Ground-state positivity for seven Pauli strings on four qubits

Each site has a spin ½ with Pauli matrices X, Y, Z, and a string is a product of these. Without a trial state, bound ⟨O⟩ from below in every ground state, for
  (a) H = X₃ − Z₃ + Z₄ + Z₁X₂ + X₁Z₂ − X₁X₄ + Y₃Y₄
    O = −Z₁X₂
  (b) H = −4X₃ + 2Z₃ − 4Z₄ + 2Z₁X₂ − X₁Z₂ + 4X₁X₄ − 4Y₃Y₄
    O = Y₃Y₄
  (c) H = −2X₃ + 3Z₃ − 3Z₄ + 2Z₁X₂ − 2X₁Z₂ − 2X₁X₄ + Y₃Y₄
    O = −Z₁X₂
  (d) H = X₃ + 2Z₃ − 3Z₄ + Z₁X₂ + 2X₁Z₂ − 2X₁X₄ − 3Y₃Y₄
    O = Z₄

Lower bounds are rounded down. Percentages come from the rounded numbers as printed.

(a) No operator A can lower a ground state's energy E₀, so ⟨A†[H, A]⟩ = ⟨A†(H − E₀)A⟩ ≥ 0. Write Re for the Hermitian part. Squares have nonnegative means in any state. Take
  A₁ = 4Z₂ + 3iZ₁Y₂
    [H, A₁] = −8iZ₁Y₂ − 6Z₂ − 6Y₁Y₂X₄
    Re(A₁†[H, A₁]) = −48 − 50Z₁X₂ + 18X₁X₄
  A₂ = 2 − 3X₁X₄ + 2iY₁X₂X₄
    A₂†A₂ = 17 − 12X₁X₄ + 12Z₁X₂
Let W = 2Re(A₁†[H, A₁]) + 3A₂†A₂, and compare it with O term by term:
operator | coefficient in W | in 64·O
Z₁X₂ | 2·(−50) + 3·12 = −64 | −64
X₁X₄ | 2·18 + 3·(−12) = 0 | 0
1 | 2·(−48) + 3·17 = −45 | 0
So 64·O = W + 45. As ⟨W⟩ ≥ 0, ⟨O⟩ ≥ 45/64 ≥ 0.7031.

Numerically (uncertified) the mean is 0.904, of which the bound proves 78%.

(b) A commutator with H has mean 0 in any eigenstate. Take
  A₁ = 5Z₃ + 2iX₃Y₄ − 4iY₃
    [H, A₁] = 40iY₃ − 48Z₃ − 8Y₃Y₄ − 16X₃ − 16X₃X₄ − 16X₁X₃Z₄ − 40iX₃Y₄
    Re(A₁†[H, A₁]) = −480 + 392X₃ − 80Z₃ + 32Z₄ − 32X₁X₄ + 296Y₃Y₄ − 64Z₃X₄ − 64X₁Z₃Z₄
  A₂ = 9Y₃Y₄ + 2X₃ − 4Z₄ + 4X₁X₄ + 8iZ₃Y₄ + 2iX₃Y₄ − iY₃X₄ − iX₁Y₃Z₄
    A₂†A₂ = 187 − 144X₃ + 36Z₃ − 18Z₄ + 18X₁X₄ + 16Y₃Y₄ − 60Z₃X₄ − 60X₁Z₃Z₄ − 16X₃X₄ − 16X₁X₃Z₄ − 4Z₃Z₄ + 4X₁Z₃X₄
  i[H, Z₃Y₄]/2 = −4Y₃Y₄ − 4Z₃X₄ − 4X₁Z₃Z₄ + 4X₃, whose mean is 0
  i[H, X₃Y₄]/2 = −2Y₃Y₄ − 4X₃X₄ − 4X₁X₃Z₄ − 4Z₃, whose mean is 0
Let W = 2Re(A₁†[H, A₁]) + 3A₂†A₂ − 77(i[H, Z₃Y₄]/2) − 12(i[H, X₃Y₄]/2):
operator | in W | in 972·O
Y₃Y₄ | 2·296 + 3·16 − 77·(−4) − 12·(−2) = 972 | 972
X₃ | 2·392 + 3·(−144) − 77·4 = 44 | 0
Z₃ | 2·(−80) + 3·36 − 12·(−4) = −4 | 0
Z₄ | 2·32 + 3·(−18) = 10 | 0
X₁X₄ | 2·(−32) + 3·18 = −10 | 0
Z₃X₄ | 2·(−64) + 3·(−60) − 77·(−4) = 0 | 0
X₁Z₃Z₄ | 2·(−64) + 3·(−60) − 77·(−4) = 0 | 0
X₃X₄ | 3·(−16) − 12·(−4) = 0 | 0
X₁X₃Z₄ | 3·(−16) − 12·(−4) = 0 | 0
Z₃Z₄ | 3·(−4) = −12 | 0
X₁Z₃X₄ | 3·4 = 12 | 0
1 | 2·(−480) + 3·187 = −399 | 0
So 972·O = W + 399 − 44X₃ + 4Z₃ − 10Z₄ + 10X₁X₄ + 12Z₃Z₄ − 12X₁Z₃X₄. As ⟨W⟩ ≥ 0 and no string's mean exceeds 1 in size, ⟨O⟩ ≥ (399 − 44 − 4 − 10 − 10 − 12 − 12)/972 = 307/972 ≥ 0.3158.

Numerically the mean is 0.378, of which the bound proves 84%.

(c) Take
  A₁ = 4Z₂ + 3iZ₁Y₂
    [H, A₁] = −16iZ₁Y₂ − 12Z₂ − 12Y₁Y₂X₄
    Re(A₁†[H, A₁]) = −96 − 100Z₁X₂ + 36X₁X₄
  A₂ = 2Z₁X₂ + 2X₁X₄ − 3iY₁X₂X₄
    A₂†A₂ = 17 − 12X₁X₄ + 12Z₁X₂
Let W = Re(A₁†[H, A₁]) + 3A₂†A₂:
operator | in W | in 64·O
Z₁X₂ | −100 + 3·12 = −64 | −64
X₁X₄ | 36 + 3·(−12) = 0 | 0
1 | −96 + 3·17 = −45 | 0
So 64·O = W + 45. Thus ⟨O⟩ ≥ 45/64 ≥ 0.7031.

Numerically the mean is 0.929, of which the bound proves 76%.

(d) Take
  A₁ = 6X₄ + 7iY₄ + 3X₁
    [H, A₁] = −36iY₄ − 42X₄ + 28X₁Z₄ + 6iY₁X₂ + 36iY₃Z₄
    Re(A₁†[H, A₁]) = −504 + 594Z₄ − 18Z₁X₂ + 70X₁X₄ + 216Y₃Y₄ + 42Y₁X₂Y₄
  A₂ = 6Y₄ − 4iX₄ + iX₁Z₄
    [H, A₂] = 36iX₄ − 28Y₄ − 2Y₁X₂Z₄ − 24iX₁Z₄ + 24Y₃Z₄ + 6X₁Y₃X₄
    Re(A₂†[H, A₂]) = −336 + 328Z₄ − 2Z₁X₂ + 172X₁X₄ + 102Y₃Y₄ − 8Y₁X₂Y₄
  A₃ = 4 − 7Z₄ + 4iX₁Y₄ − 5iY₃X₄
    A₃†A₃ = 106 − 56Z₄ − 56X₁X₄ − 70Y₃Y₄
  i[H, X₁Y₄]/2 = −3X₁X₄ − Y₁X₂Y₄ + 2Z₄, whose mean is 0
Let W = Re(A₁†[H, A₁]) + 2Re(A₂†[H, A₂]) + 6A₃†A₃ + 26(i[H, X₁Y₄]/2):
operator | in W | in 966·O
Z₄ | 594 + 2·328 + 6·(−56) + 26·2 = 966 | 966
Z₁X₂ | −18 + 2·(−2) = −22 | 0
X₁X₄ | 70 + 2·172 + 6·(−56) + 26·(−3) = 0 | 0
Y₃Y₄ | 216 + 2·102 + 6·(−70) = 0 | 0
Y₁X₂Y₄ | 42 + 2·(−8) + 26·(−1) = 0 | 0
1 | −504 + 2·(−336) + 6·106 = −540 | 0
So 966·O = W + 540 + 22Z₁X₂. Thus ⟨O⟩ ≥ (540 − 22)/966 = 37/69 ≥ 0.5362.

Numerically the mean is 0.795, of which the bound proves 67%.